Matching powers in a factorization for a linear rotor in an axial field

(a) A linear rotor has H = L² + V with V = −5 cos²θ − 4 cos³θ − cos⁴θ, in units of its rotational constant. E₀ is its lowest energy. Choose the factorization so as to cancel as much of V as possible. Does it give E₀ exactly?
(b) As in (a), with V = −(9/2) cos²θ − 4 cos³θ − cos⁴θ.

Bounds are rounded outwards (lower ones down, upper ones up). Gaps and percentages come from the rounded numbers as printed.

(a) The ground state has no node, so work among functions of θ alone. Here ∇²ψ = ψ″ + ψ′ cot θ, with weight sin θ. With c = cos θ ∈ [−1, 1], V = −c⁴ − 4c³ − 5c².

For real W(θ), integrating ‖ψ′ + Wψ‖² by parts gives H = A†A + U, with A = d/dθ + W and U = V + div W − W², where div W = W′ + W cot θ. As A†A ≥ 0, E₀ ≥ inf U, and a number lies under U if the difference can be written with no negative term. Take W = (ac + b) sin θ, and cancel the coefficients in U of
  c⁴: a² − 1 = 0, take a = 1
  c³: 2ab − 4 = 2b − 4 = 0, so b = 2

With W = (c + 2) sin θ,
  div W = 3c² + 4c − 1 and W² = −c⁴ − 4c³ − 3c² + 4c + 4
  U = c² − 5
  U + 5 = c² ≥ 0
so E₀ ≥ −5, though not with equality, as U isn't constant.

It pays to cancel less. For W = (13c/12 + 7/4) sin θ,
  div W = 13c²/4 + 7c/2 − 13/12 and W² = −169c⁴/144 − 91c³/24 − 17c²/9 + 91c/24 + 49/16
  U = 25c⁴/144 − 5c³/24 + 5c²/36 − 7c/24 − 199/48
  U + 87/20 = (c − 4/5)²[(25/144)(c + 1/5)² + 19/144] + (83/720 − 41c/360) ≥ 0
so E₀ ≥ −87/20 = −4.35.

Upper bound. The mean energy of any trial state is at least E₀. Take ψ = 1 + 2c, so that ψ′ = −2 sin θ. Averaging over the normalized measure, ⟨cⁿ⁺²⟩/⟨cⁿ⟩ = (n + 1)/(n + 3) and odd moments vanish, so ⟨c²⟩ = 1/3, ⟨c⁴⟩ = 1/5 and ⟨c⁶⟩ = 1/7. Then
  norm = ⟨4c² + 4c + 1⟩ = 4/3 + 1 = 7/3
  kinetic = ⟨−4c² + 4⟩ = −4/3 + 4 = 8/3
  potential = ⟨−4c⁶ − 20c⁵ − 37c⁴ − 24c³ − 5c²⟩ = −4/7 − 37/5 − 5/3 = −1012/105
and E₀ ≤ (8/3 − 1012/105)/(7/3) = −732/245 < −2.98.

A more flexible state does better. Take ψ = 1 + 3c + 3c², so that ψ′ = (−6c − 3) sin θ. With ⟨c⁸⟩ = 1/9 as well,
  norm = ⟨9c⁴ + 18c³ + 15c² + 6c + 1⟩ = 9/5 + 5 + 1 = 39/5
  kinetic = ⟨−36c⁴ − 36c³ + 27c² + 36c + 9⟩ = −36/5 + 9 + 9 = 54/5
  potential = ⟨−9c⁸ − 54c⁷ − 132c⁶ − 156c⁵ − 100c⁴ − 34c³ − 5c²⟩ = −1 − 132/7 − 20 − 5/3 = −872/21
and E₀ ≤ (54/5 − 872/21)/(39/5) = −3226/819 < −3.93.

So −4.35 ≤ E₀ ≤ −3.93, a gap of 7.4% of the zero-point energy (5.69). Numerically (uncertified) E₀ ≈ −4.313. On the same scale the lower bounds −5.00 and −4.35 miss it by 12% and 0.65%, and the upper bounds −2.98 and −3.93 by 23% and 6.7%.

(b) With c = cos θ ∈ [−1, 1], V = −c⁴ − 4c³ − 9c²/2.

Take W = (ac + b) sin θ, and cancel the coefficients in U of
  c⁴: a² − 1 = 0, take a = 1
  c³: 2ab − 4 = 2b − 4 = 0, so b = 2

With W = (c + 2) sin θ,
  div W = 3c² + 4c − 1 and W² = −c⁴ − 4c³ − 3c² + 4c + 4
  U = 3c²/2 − 5
  U + 5 = 3c²/2 ≥ 0
so E₀ ≥ −5, though not with equality, as U isn't constant.

It pays to cancel less. For W = (8c/3) sin θ,
  div W = 8c² − 8/3 and W² = 64c²/9 − 64c⁴/9
  U = 55c⁴/9 − 4c³ − 65c²/18 − 8/3
  U + 73/16 = 55c⁴/9 − 4c³ − 65c²/18 + 91/48 = (55/9)(c² − 18c/55 − 9/20)² + (486/395)(c − 79/108)² + 31c²/7821 ≥ 0
so E₀ ≥ −73/16 > −4.57.

Upper bound. Take ψ = 1 + c, so that ψ′ = −sin θ. Averaging over the normalized measure, ⟨cⁿ⁺²⟩/⟨cⁿ⟩ = (n + 1)/(n + 3) and odd moments vanish, so ⟨c²⟩ = 1/3, ⟨c⁴⟩ = 1/5 and ⟨c⁶⟩ = 1/7. Then
  norm = ⟨c² + 2c + 1⟩ = 1/3 + 1 = 4/3
  kinetic = ⟨−c² + 1⟩ = −1/3 + 1 = 2/3
  potential = ⟨−c⁶ − 6c⁵ − 27c⁴/2 − 13c³ − 9c²/2⟩ = −1/7 − 27/10 − 3/2 = −152/35
and E₀ ≤ (2/3 − 152/35)/(4/3) = −193/70 < −2.75.

A more flexible state does better. Take ψ = 1 + 3c + 3c², so that ψ′ = (−6c − 3) sin θ. With ⟨c⁸⟩ = 1/9 as well,
  norm = ⟨9c⁴ + 18c³ + 15c² + 6c + 1⟩ = 9/5 + 5 + 1 = 39/5
  kinetic = ⟨−36c⁴ − 36c³ + 27c² + 36c + 9⟩ = −36/5 + 9 + 9 = 54/5
  potential = ⟨−9c⁸ − 54c⁷ − 255c⁶/2 − 147c⁵ − 185c⁴/2 − 31c³ − 9c²/2⟩ = −1 − 255/14 − 37/2 − 3/2 = −549/14
and E₀ ≤ (54/5 − 549/14)/(39/5) = −51/14 < −3.64.

So −4.57 ≤ E₀ ≤ −3.64, a gap of 17% of the zero-point energy (5.52). Numerically (uncertified) E₀ ≈ −3.976. On the same scale the lower bounds −5.00 and −4.57 miss it by 19% and 11%, and the upper bounds −2.75 and −3.64 by 22% and 6.1%.